U⁶²⁺ with a weaker or stronger exclusion principle

U⁶²⁺ (zinc-like uranium) has 30 electrons and a fixed nucleus, with H = Σᵢ(−½∇ᵢ² − 92/rᵢ) + W (continuum, nonrelativistic, atomic units), where W sums 1/rᵢⱼ over 435 pairs. Suppose that the electrons were fermions with g spin states: g = 2 is the real case, and g = 30 has the same lowest energy as bosons. Bound the lowest energy E(g) for g = 1, 2, 6, 8, 12 and 30.

Bounds on energies and on their ratios are rounded outwards (lower ones down, upper ones up). Gaps and percentages come from the printed numbers.

Without W, shell n holds gn² particles at −4232/n²:

g | shell populations | Σ 1/(2n²) | E(g) ≥
1 | 1, 4, 9, 16 | 2 | −16928
2 | 2, 8, 18, 2 | 49/16 | −25921
6 | 6, 24 | 6 | −50784
8 | 8, 22 | 27/4 | −57132
12 | 12, 18 | 33/4 | −69828
30 | 30 | 15 | −126960

Smearing the 30 electrons to Gaussians of width s lowers their repulsion, and their difference from a screening charge (charges q shaped like exp(−r²/a²)) has a positive Coulomb energy. Dropping that square gives Onsager's inequality W ≥ Σᵢu(rᵢ) − D, with u(r) = maxₛ[Σq erf(r/√(a² + s²))/r − 1/(√(2π)s)] and D = ΣΣqq′/√(π(a² + a′²)). That leaves independent electrons, whose lowest levels we add up. This holds for every g, with g(2l + 1) places in each level of −½∇² − 92/r + u.

For g = 1, (q, a) = (2.3, 0.029), (8, 0.088), (19.7, 0.23) gives D ≤ 2202.83 and, per electron, the lower bounds 1s −3989.08, 2s −859.22, 2p³ −849.66, 3s −324.35, 3p³ −318.71, 3d⁵ −307.62, 4s −161.92, 4p³ −158.82, 4d⁵ −152.86, 4f⁷ −144.69, so E(1) ≥ −12631.37 − 2202.83 ≥ −14835. Hartree–Fock for 1s 2s 2p³ 3s 3p³ 3d⁵ 4s 4p³ 4d⁵ 4f⁷ gives E(1) ≤ −14709.

For g = 2, (q, a) = (1.7, 0.016), (5.3, 0.044), (16, 0.11), (7, 0.22) gives D ≤ 3406.24 (the unrounded sum of self-energies near 72.1, 255, 928, 88.9 and cross terms near 217, 276, 60.9, 808, 187, 514) and, per electron, the lower bounds 1s² −3864.60, 2s² −790.23, 2p⁶ −771.74, 3s² −296.14, 3p⁶ −287.28, 3d¹⁰ −270.71, 4s² −152.25, so E(2) ≥ −19267.66 − 3406.24 ≥ −22674. Hartree–Fock for [Ar] 3d¹⁰ 4s² gives E(2) ≤ −22407.

For g = 6, (q, a) = (1.7, 0.0089), (3.6, 0.017), (14.3, 0.048), (10.4, 0.079) gives D ≤ 7331.12 and, per electron, the lower bounds 1s⁶ −3540.51, 2s⁶ −666.28, 2p¹⁸ −624.25, so E(6) ≥ −36477.24 − 7331.12 ≥ −43809. Hartree–Fock for 1s⁶ 2s⁶ 2p¹⁸ gives E(6) ≤ −43079.

For g = 8, (q, a) = (2, 0.0083), (4.9, 0.016), (12.6, 0.048), (10.4, 0.079) gives D ≤ 7839.19 and, per electron, the lower bounds 1s⁸ −3486.07, 2s⁸ −661.63, 2p¹⁴ −618.44, so E(8) ≥ −41839.76 − 7839.19 ≥ −49679. Hartree–Fock for 1s⁸ 2s⁸ 2p¹⁴ gives E(8) ≤ −48847.

For g = 12, (q, a) = (2.6, 0.0076), (7.3, 0.015), (6.8, 0.042), (13.2, 0.075) gives D ≤ 9248.75 and, per electron, the lower bounds 1s¹² −3371.17, 2s¹² −649.77, 2p⁶ −604.41, so E(12) ≥ −51877.74 − 9248.75 ≥ −61127. Hartree–Fock for 1s¹² 2s¹² 2p⁶ gives E(12) ≤ −60049.

For g = 30, (q, a) = (4, 0.0067), (16.6, 0.014), (9.4, 0.027) gives D ≤ 22252.35 (the unrounded sum of self-energies near 953, 7852, 1306 and cross terms near 4827, 1525, 5789) and, per electron, the lower bounds 1s³⁰ −2788.55, so E(30) ≥ −83656.50 − 22252.35 ≥ −105909. Hartree–Fock for 1s³⁰ gives E(30) ≤ −103352. By hand, 30 copies of exp(−ζr) with ζ = 92 − 5 × 29/16 = 82.9375 give −30ζ²/2 ≤ −103179.

Each gap, split by evaluating the steps in the determinant, against its exchange and self-interaction energy X (uncertified):

g | gap | gap/upper bound's size | smearing loss | dropped square | the rest | X | gap/X
1 | 126 | 0.86% | 47 | 77 | 2 | 230 | 0.55
2 | 267 | 1.2% | 119 | 146 | 2 | 287 | 0.93
6 | 730 | 1.7% | 331 | 394 | 5 | 430 | 1.7
8 | 832 | 1.7% | 375 | 453 | 4 | 448 | 1.9
12 | 1078 | 1.8% | 475 | 597 | 6 | 488 | 2.2
30 | 2557 | 2.5% | 1060 | 1482 | 15 | 765 | 3.3

Thomas–Fermi theory would make E proportional to g^(2/3), which ratios of the bounds can test.

g | (g/2)^(2/3) | E(g)/E(2), certified | that scaling is
1 | 0.630 | 0.648 to 0.663 | too small
6 | 2.080 | 1.899 to 1.956 | too large
8 | 2.520 | 2.154 to 2.218 | too large
12 | 3.302 | 2.648 to 2.729 | too large
30 | 6.082 | 4.558 to 4.727 | too large

So the exclusion principle costs U⁶²⁺ between 80678 and 83502 hartree.